A moment bootstrap for the t–J model on a two-dimensional net with four-rings, 8-rings and four sites per cell at n = 1/2

Spin-½ electrons move on an infinite two-dimensional lattice with sites A, B, C and D in each cell, and the operators c are projected so that no site is doubly occupied. Each cell's bonds, with the far end's cell offset in brackets, are of four types:
  α: A–C, A–D
  β: B–C, B–D
  γ: C–D(0,1)
  δ: B–B(1,1)
Coordination numbers are 2 for A, 4 for B, and 3 for C and D.

  H = Σ_bonds [−t T_ij + J(S_i·S_j − (1/4) n_i n_j)],

with T_ij = Σ_σ (c†_iσ c_jσ + h.c.), n_i = n_i↑ + n_i↓ and S_i the spin at i. Here t = 1 and J = 1.5. There are n = 1/2 electrons per site, or 2 per cell, and e is the ground-state energy per site. Which families of operators raise the lower bound on e most?

Bounds on e are rounded outwards (lower ones down, upper ones up), and a tiny safety margin can shift even round values. Gaps and percentages come from the rounded bounds.

For any operators O_a, the matrix ⟨O_a† O_b⟩ is positive semidefinite. The expectation values (moments) of a ground state averaged over the symmetries of H obey this. So the least energy of all symmetric moments that do, and that have the given density, is a lower bound, which a sum of squares certifies. Sites are named by position, so B10 is site B of cell (1,0). The equations of motion
  [c↑(A00), H] = −[c↑(C00) + c↑(D00)] − 0.375 [n(C00) + n(D00)] c↑(A00) + 0.75([S(C00) + S(D00)]·σ c(A00))↑ + 0.5 n(A00) [c↑(C00) + c↑(D00)] − (S(A00)·σ [c(C00) + c(D00)])↑,
  [c↑(B11), H] = −[c↑(B00) + c↑(C11) + c↑(D11) + c↑(B22)] − 0.375 [n(B00) + n(C11) + n(D11) + n(B22)] c↑(B11) + 0.75([S(B00) + S(C11) + S(D11) + S(B22)]·σ c(B11))↑ + 0.5 n(B11) [c↑(B00) + c↑(C11) + c↑(D11) + c↑(B22)] − (S(B11)·σ [c(B00) + c(C11) + c(D11) + c(B22)])↑,
  [c↑(C00), H] = −[c↑(A00) + c↑(B00) + c↑(D01)] − 0.375 [n(A00) + n(B00) + n(D01)] c↑(C00) + 0.75([S(A00) + S(B00) + S(D01)]·σ c(C00))↑ + 0.5 n(C00) [c↑(A00) + c↑(B00) + c↑(D01)] − (S(C00)·σ [c(A00) + c(B00) + c(D01)])↑
suggest which O to try, with σ the Pauli matrices.

Positive density matrices on single bonds, kept throughout, give e ≥ −1.5001. At that optimum the amplitudes g = ⟨c†_i↑ c_j↑⟩ around site B have Σg² = 4 × 0.250² ≈ 0.250, above Pauli's limit ⟨n↑⟩(1 − ⟨n↑⟩) = 0.250 × 0.750 ≈ 0.188. Operators are taken from windows: those of radius 0 to 3, counted in bonds, around the site C00 hold 1, 4, 9 and 19 sites. Taking as O every c_i and c†_i in the largest window gives −1.4150. That optimum has Σg² = 2 × 0.149² + 2 × 0.160² ≈ 0.096. The site is empty, spin up or spin down with probabilities 0.337, 0.3315 and 0.3315, and Cauchy–Schwarz limits Σg² to 0.337 × 0.3315 ≈ 0.112. With windows of radius 0, 1, 2 and 3 this bound is −1.5001, −1.4768, −1.4282 and −1.4150.

Upper bounds come from trial states. Uncorrelated sites, filled at random, have energy −9/64. A Fermi sea with one fixed spin direction on each site in a doubled cell (a net spin of 0.12 per site, densities that differ by up to 0.32 on equivalent sites) gives e ≤ −0.7513. Separate strips holding 11/12 of the bonds, in matrix-product states of bond dimension 120, give e ≤ −1.0483. A gap is the distance from a lower bound to −1.0483, relative to the energy −9/64 + 1.0483 ≈ 0.9077 gained over the uncorrelated sites.

Each round now tries every remaining family and keeps the best. One-site operators fill the window of radius 3, and the others that of radius 2, which has 9 bonds. Here a pair i, j is a bond; l is two bonds from i; ñ_i = n_i − 2/3. Adjoints and all spin components are included. The 5-site ρ is the density matrix of the sites A00 B00 C00 D01 B11. A ground state also has ⟨[H, O]⟩ = 0, which is tried for number-conserving O of low degree whose equation needs no new moments. Trials above a size limit were skipped. Each entry is the rise of the rounded lower bound, in percent of the distance 0.3667 from −1.4150 to the upper bound, and 0 stands for anything under 0.05.
family | new moments at first | round 1 | round 2 | round 3 | round 4 | round 5 | round 6
{n_i, S_i, c†_i c_j} | 271 | 20.7 | 3.1 | 0.5 | 0.4 | kept | kept
c_i c_j | 42 | 0 | 0 | 0 | 0 | 0 | 0
ñ_i c_j | 179 | 6.5 | 5.4 | 1.7 | not tried | not tried | not tried
S_i c_j | 238 | 63.2 | kept | kept | kept | kept | kept
S_i S_j | 54 | 1.6 | 0 | 0 | 0 | 0.2 | 0.2
ñ_i ñ_j | 27 | 0 | 0 | 0 | 0 | 0.1 | 0.1
c†_i c_l | 117 | 0 | 0 | 0 | 0 | not tried | not tried
c_i c_l | 80 | 0 | 0 | 0 | 0 | 0 | 0
S_i c_l | 362 | 0.5 | 7.1 | 4.9 | kept | kept | kept
S_i S_l | 97 | 0 | 0 | 0 | 0 | not tried | not tried
5-site ρ | 583 | 52.8 | 8.5 | kept | kept | kept | kept
⟨[H, O]⟩ = 0 | 0 | no equations | no equations | 0.2 | 0.3 | 0.3 | kept
Once S_i c_j is in, the gain from S_i c_l grows from 0.5% to 7.1%. Most of what 5-site ρ offered in round 1 is also supplied by S_i c_j. Most of what {n_i, S_i, c†_i c_j} offered in round 1 is also supplied by S_i c_j.

In the ladder each row adds to those above it. The last columns are some uncertified means at one optimum. Sums and limits use their unrounded values.
added | moments | largest matrix | seconds for this solve alone | lower bound | gap | T_ij on α | T_ij on β | S_i·S_j on β | T_ij on γ | T_ij on δ | Σg² | its Cauchy–Schwarz limit
bonds only | 15 | 2 | <0.1 | −1.5001 | 50% | 1.000 | 1.000 | −0.0002 | 1.000 | 1.000 | 0.250 | 0.125
c_i | 58 | 19 | <0.1 | −1.4150 | 40% | 0.629 | 0.598 | −0.212 | 0.783 | 0.641 | 0.096 | 0.112
S_i c_j | 296 | 37 | <0.1 | −1.1831 | 15% | 0.618 | 0.506 | −0.145 | 0.469 | 0.381 | 0.050 | 0.121
5-site ρ | 831 | 37 | 1 | −1.1519 | 11% | 0.593 | 0.502 | −0.128 | 0.548 | 0.437 | 0.055 | 0.120
S_i c_l | 1307 | 61 | 2 | −1.1339 | 9.4% | 0.596 | 0.518 | −0.115 | 0.515 | 0.404 | 0.054 | 0.122
{n_i, S_i, c†_i c_j} | 1490 | 61 | 2 | −1.1324 | 9.3% | 0.597 | 0.513 | −0.118 | 0.512 | 0.402 | 0.053 | 0.122
⟨[H, O]⟩ = 0 | 1490 | 61 | 3 | −1.1314 | 9.2% | 0.597 | 0.510 | −0.117 | 0.514 | 0.404 | 0.053 | 0.122
S_i S_j | 1592 | 61 | 4 | −1.1306 | 9.1% | 0.599 | 0.509 | −0.116 | 0.511 | 0.403 | 0.053 | 0.122

From the bound −1.1306 after round 6, leaving out c_i costs 0.0455; S_i c_j costs 0.0330; S_i c_l costs 0.0143; 5-site ρ costs 0.0133; {n_i, S_i, c†_i c_j} costs 0.0022; ⟨[H, O]⟩ = 0 costs 0.0010; S_i S_j costs 0.0008.

The gap 0.0823 of the best bound splits among the terms of H by the difference of their uncertified means:
term | coefficient per site | mean in the bound | in the best trial state | part of the gap
T_ij on α bonds | −0.5 | 0.5990 | 0.6291 | −0.015
S_i·S_j on α bonds | 0.75 | −0.0825 | −0.0866 | −0.003
n_i n_j on α bonds | −0.1875 | 0.1308 | 0.1397 | −0.002
T_ij on β bonds | −0.5 | 0.5091 | 0.5997 | −0.045
S_i·S_j on β bonds | 0.75 | −0.1161 | −0.1228 | −0.005
n_i n_j on β bonds | −0.1875 | 0.2623 | 0.2154 | 0.009
T_ij on γ bonds | −0.25 | 0.5107 | 0.3487 | 0.041
S_i·S_j on γ bonds | 0.375 | −0.0919 | −0.0488 | 0.016
n_i n_j on γ bonds | −3/32 | 0.2250 | 0.2425 | −0.002
T_ij on δ bonds | −0.25 | 0.4031 | 0.1705 | 0.058
S_i·S_j on δ bonds | 0.375 | −0.1033 | −0.0302 | 0.027
n_i n_j on δ bonds | −3/32 | 0.3312 | 0.3007 | 0.003

Result: −1.1306 ≤ e ≤ −1.0483, a gap of 9.1%. The best mean-field energy found, −0.7513, is too high by 0.2970 to 0.3793.